Frustrated array of π junctions at offset charge 1/2 on the kagome lattice: moment bootstrap

On the infinite kagome lattice (corner-sharing triangles), each site has a phase θ and an integer charge n = −i∂/∂θ. A site has 4 neighbours. With ν = n − 1/2 and θ_ij = θ_i − θ_j,
H = ½ Σ ν_i² + ¼ Σ_⟨ij⟩ cos θ_ij.
Bound the ground-state energy per site, e.

Bounds and proved ranges are rounded outwards (lower ends down, upper ends up). Gaps come from the rounded bounds.

A first lower bound is an uncertainty relation. Let C + iS = −¼ Σ_j exp i(θ − θ_j) around a site, so that C² + S² ≤ 1. For A = ν − i(0.6)S, A†A ≥ 0 reads ν² ≥ 0.6C − 0.36S². A site's energy is at least ½ν² − ½C ≥ 0.18C² − 0.2C − 0.18, so e ≥ −53/225. Using instead ν² ≥ 1/4 and C ≤ 1 gives −3/8.

Trial states give the upper bounds 0.0457 from a mean-field product with ⟨n⟩ = 0.50 and |⟨exp iθ⟩| = 0.62; 0.0388 from a product of clusters of 3 sites.

The bootstrap works with the moments of a large periodic lattice's ground state, which stays a ground state when averaged over the space group, complex conjugation, the global phase and (θ, ν) → (−θ, −ν). Let 1 be a neighbour of site 0, with a prime for another such neighbour, and average over the choices. Products are Weyl-ordered. Then
e = ½⟨ν²⟩ + ½⟨cos(θ₀ − θ₁)⟩.
Minimizing this under constraints that the ground state obeys gives a lower bound. For any operators O, the matrix ⟨O†O′⟩ is positive (positivity), and ⟨[H, O]⟩ = 0 (stationarity). As no O can lower the energy, the matrix G(O, O′) = ½⟨O†[H, O′] + O′†[H, O]⟩ is positive too (stability). For example,
⟨[H, ν₀ exp i(θ₀ − θ₁)]⟩ = 1/8 + (3/8)⟨cos(θ₁ − θ₁′)⟩ − ⟨ν₀ν₁ cos(θ₀ − θ₁)⟩ + ⟨ν₀² cos(θ₀ − θ₁)⟩ − (1/8)⟨cos(2θ₀ − 2θ₁)⟩ − (3/8)⟨cos(2θ₀ − θ₁ − θ₁′)⟩ = 0
G(ν, ν) = −½⟨cos(θ₀ − θ₁)⟩
G(exp(iθ), exp(iθ)) = 1/2
G(ν exp(iθ), ν exp(iθ)) = 1/8 + (3/2)⟨ν²⟩ − ½⟨cos(θ₀ − θ₁)⟩
G(exp(iθ), ν exp(iθ)) = 1/4 + ⟨ν²⟩

The first rung is positivity for the operators 1, ν₀, and ν_j and exp ±iθ_0j for the 4 neighbours j of site 0. Later rungs add stationarity and stability, which grow with the moments in use, and these groups of operators (not counting any that the first rung has):
phases (27 operators): exp iθ within three steps
far (28 operators): ν and exp iθ_ij on bonds with an end within one step
two-step (28 operators): exp iθ_ik for two-step paths ijk that contain site 0
doubles (44 operators): exp 2iθ_ij on bonds at site 0, and exp ±i(θ_ji + θ_jk) for paths ijk that contain site 0
kicks (26 operators): exp iθ_i times 1, ν_i, ν_j or exp iθ_ij on the same bonds
currents (16 operators): ν_i exp ±iθ_ij there
integers: ⟨O†N(N − 1)O′⟩ is positive for phase factors O, as N = n₀ or n₀ + n_j is a whole number
Each dual certificate is checked in interval arithmetic. Its residual is controlled by a priori bounds from ⟨ν²⟩ ≤ 1.3, which holds because e is at most the energy of n = 0.

Each row keeps the earlier constraints. Where there was a choice, the first column shows the gap that each candidate would leave, and the best was taken. Gaps to 0.0388 are relative to the best trial state's gain over the state n = 0, which is 1/8 − 0.0388 = 0.0862.
gap if added | added | moments | largest matrix | e ≥ | gap | seconds (other candidates excluded)
– | first rung | 11 | 14 | −0.0985 | 159% | 0.01
phases 159%, far 154%, two-step 141%, doubles 129%, kicks 122%, currents 122%, integers 118%, stationarity 159%, stability 159% | integers | 54 | 14 | −0.0633 | 118% | 0.02
phases 118%, far 114%, two-step 104%, doubles 90%, kicks 75%, currents 81%, stationarity 118%, stability 118% | kicks | 66 | 26 | −0.0261 | 75% | 0.03
phases 70%, far 72%, two-step 72%, doubles 70%, currents 71%, stationarity 71%, stability 73% | phases | 108 | 48 | −0.0218 | 70% | 0.07
far 70%, two-step 70%, doubles 68%, currents 64%, stationarity 65%, stability 70% | currents | 111 | 48 | −0.0163 | 64% | 0.08
far 58%, two-step 58%, doubles 58%, stationarity 61%, stability 61% | two-step | 242 | 58 | −0.0108 | 58% | 0.1
far 56%, doubles 51%, stationarity 56%, stability 54% | doubles | 385 | 102 | −0.0051 | 51% | 0.3
far 50%, stationarity 48%, stability 48% | stability | 627 | 102 | −0.0024 | 48% | 1
far 46%, stationarity 47% | far | 834 | 126 | −0.0009 | 46% | 2
– | stationarity | 834 | 126 | 0.00002 | 45% | 2
The last rung has 79 stationarity equations. Its gap is 107% without integers, 55% without currents, 49% without doubles, 47% without stability, 47% without far, 46% without two-step, 46% without stationarity and still 45% without kicks or without phases.

Some optimal moments of the first and last rungs follow. They are uncertified, and quantities at an optimum use their unrounded values. Extremizing a moment on the last rung, with the energy held below the best trial state's, proves a range for it. A dash marks a first-rung moment that isn't in e.
moment | first rung | last rung | proved range
⟨ν²⟩ | 0.09 | 0.27 | 0.25 to 0.37
⟨cos(θ₀ − θ₁)⟩ | −0.29 | −0.27 | −0.30 to −0.17
⟨ν₀ν₁⟩ | – | −0.06 | −0.14 to 0.17
⟨cos(2θ₀ − 2θ₁)⟩ | – | −0.05 | −0.09 to 0.13
At the last optimum, G(exp(iθ), ν exp(iθ))² ≤ G(exp(iθ), exp(iθ)) G(ν exp(iθ), ν exp(iθ)) reads 0.521² ≤ 0.500 × 0.667. In all, 0.00002 ≤ e ≤ 0.0388.

With integers, kicks, phases, currents and two-step added, at other Josephson couplings:
factor | e ≥ | trial state's e | ⟨ν²⟩
1/4 | 0.093 | 0.108 | 0.249 to 0.293
1/2 | 0.060 | 0.087 | 0.249 to 0.342
2 | −0.168 | −0.077 | 0.24 to 0.63
4 | −0.51 | −0.37 | 0.25 to 0.92